Ground-state bootstrap of a circuit of four Josephson junctions on three islands

Superconducting islands 1, 2 and 3 and the ground, 0, are joined by the junctions 1–0, 1–2 (two pairs at a time, flux phase π), 2–0 (two pairs at a time) and 3–0 (area 0.5). A junction of the default area, 1, has capacitance C and Josephson energy 15, in units of e²/2C. A further capacitance 0.5C joins each of 1–2 and 2–3. H = 4nᵀc⁻¹n + V, where c is the capacitance matrix in units of C, nⱼ = −i ∂/∂φⱼ counts Cooper pairs, with no cut-off, and
  V = −15 cos φ₁ − 7.5 cos φ₃ − 15 cos 2φ₂ + 15 cos(2φ₁ − 2φ₂).
Bound the ground energy E₀ on both sides.

Bounds are rounded outwards (lower ones down, upper ones up). Gaps and growth factors come from the printed numbers.

Here c = [2.5, −1.5, 0; −1.5, 3, −0.5; 0, −0.5, 1], so the charging energy is (88n₁² + 96n₁n₂ + 48n₁n₃ + 80n₂² + 80n₂n₃ + 168n₃²)/37. The ground state is invariant under φ₂ → φ₂ + π and (φ₁, φ₂, φ₃) → (−φ₁, −φ₂, −φ₃). For an angle θ, write i[H, θ] = 2κm with [θ, m] = i, and V′ = i[m, V]. The stationarity of m sin tθ is the recursion 2κt⟨m cos tθ m⟩ = ⟨V′ sin tθ⟩ − ½κt³⟨cos tθ⟩. For instance, at t = 1:
  θ = 2φ₁ − 2φ₂: κ = 288/37, m = (5n₁ − 4n₂ − 2n₃)/18, V′ = (25 sin φ₁ − 5 sin φ₃ − 40 sin 2φ₂ − 90 sin(2φ₁ − 2φ₂))/6
    ⟨m cos θ m⟩ = (−3330 + 1480⟨cos 2φ₁⟩ + 925⟨cos(φ₁ − 2φ₂)⟩ − 1728⟨cos(2φ₁ − 2φ₂)⟩ − 925⟨cos(3φ₁ − 2φ₂)⟩ + 185⟨cos(2φ₁ − 2φ₂ + φ₃)⟩ − 185⟨cos(2φ₁ − 2φ₂ − φ₃)⟩ − 1480⟨cos(2φ₁ − 4φ₂)⟩ + 3330⟨cos(4φ₁ − 4φ₂)⟩)/6912
  θ = φ₁: κ = 88/37, m = (11n₁ + 6n₂ + 3n₃)/11, V′ = (330 sin φ₁ + 45 sin φ₃ + 360 sin 2φ₂ − 300 sin(2φ₁ − 2φ₂))/22
    ⟨m cos θ m⟩ = (12210 − 1936⟨cos φ₁⟩ − 12210⟨cos 2φ₁⟩ − 1665⟨cos(φ₁ + φ₃)⟩ + 1665⟨cos(φ₁ − φ₃)⟩ − 13320⟨cos(φ₁ + 2φ₂)⟩ + 2220⟨cos(φ₁ − 2φ₂)⟩ + 11100⟨cos(3φ₁ − 2φ₂)⟩)/7744

For a real periodic F, H is the local energy ε = (H exp F)/exp F plus a positive form in the operators ∂ⱼ − ∂ⱼF. Take
  F = 0.8 cos φ₁ + 0.6 cos φ₃ + 0.7 cos 2φ₂ − 0.7 cos(2φ₁ − 2φ₂)
  ∂₁F = −0.8 sin φ₁ + 1.4 sin(2φ₁ − 2φ₂)
  ∂₂F = −1.4 sin 2φ₂ − 1.4 sin(2φ₁ − 2φ₂)
  ∂₃F = −0.6 sin φ₃
  ε = (−10368 − 24230 cos φ₁ − 8835 cos φ₃ + 4544 cos 2φ₁ + 576 cos(φ₁ + φ₃) − 576 cos(φ₁ − φ₃) − 16550 cos 2φ₂ + 1512 cos 2φ₃ + 2688 cos(φ₁ + 2φ₂) − 448 cos(φ₁ − 2φ₂) + 1680 cos(2φ₂ + φ₃) − 1680 cos(2φ₂ − φ₃) + 17670 cos(2φ₁ − 2φ₂) + 3920 cos 4φ₂ − 2240 cos(3φ₁ − 2φ₂) + 672 cos(2φ₁ − 2φ₂ + φ₃) − 672 cos(2φ₁ − 2φ₂ − φ₃) − 3136 cos(2φ₁ − 4φ₂) + 3528 cos(4φ₁ − 4φ₂))/1850
A sum of squares proves ε ≥ −27.9, so E₀ ≥ −27.9.

At level L, an operator O combines products of up to L of V's exponentials, and of up to L − 1 with one nⱼ. Every state has ⟨O†O⟩ ≥ 0, and the ground state is stationary and has ⟨O†[H, O]⟩ ≥ 0 too. The least and greatest ⟨H⟩ that they allow bound E₀, by exactly checked semidefinite duals. The gap is from the lower bound to the best trial energy, relative to the zero-point energy, E₀ − min V ≈ 17.4.

L | operators | lower, from ⟨O†O⟩ alone | lower | upper | gap | seconds
1 | 12 | −26.4 | −25.6 | none | 0.11 | 0.1
2 | 64 | −23.87 | −23.659 | −19.5 | 0.0033 | 8

Trial states give E₀ ≤ −20.4 (a product state) and E₀ ≤ −23.602 (all |nⱼ| ≤ 13). With constraints left out at level 2:

restriction | lower | distance from the best trial energy grows by
only multiples of one term's angle | −23.75 | ×2.6
⟨O†[H, O]⟩ ≥ 0 only at level 1, stationarity kept | −23.86 | ×4.5
no new operator uses 2φ₁ − 2φ₂ | −24.02 | ×7.3
no new operator uses φ₁ | −23.79 | ×3.3
no new operator uses 2φ₂ | −24.04 | ×7.7

The constraints bound other means too. The last two columns are uncertified.

mean of | certified at level 2, with ⟨H⟩ ≤ the trial energy | an optimum of ⟨O†O⟩ ≥ 0 at level 1 | product state
cos φ₁ | [0.473, 0.514] | 0.54 | 0.54
cos(2φ₁ − 2φ₂) | [−0.647, −0.581] | −0.62 | −0.35
cos 2φ₂ | [0.559, 0.630] | 0.61 | 0.68
cos φ₃ | [0.700, 0.739] | 0.74 | 0.71
n₁² | [1.55, 1.86] | 1.40 | 1.17
n₁n₂ | [−1.35, −1.06] | −0.83 | 0 within 10⁻⁴
n₃² | [0.357, 0.429] | 0.30 | 0.36

The harmonic approximation min V + ½Σω, with min V ≈ −41.041 and ω ≈ 7.59, 12.69, 17.95, gives −21.926, which is provably too high.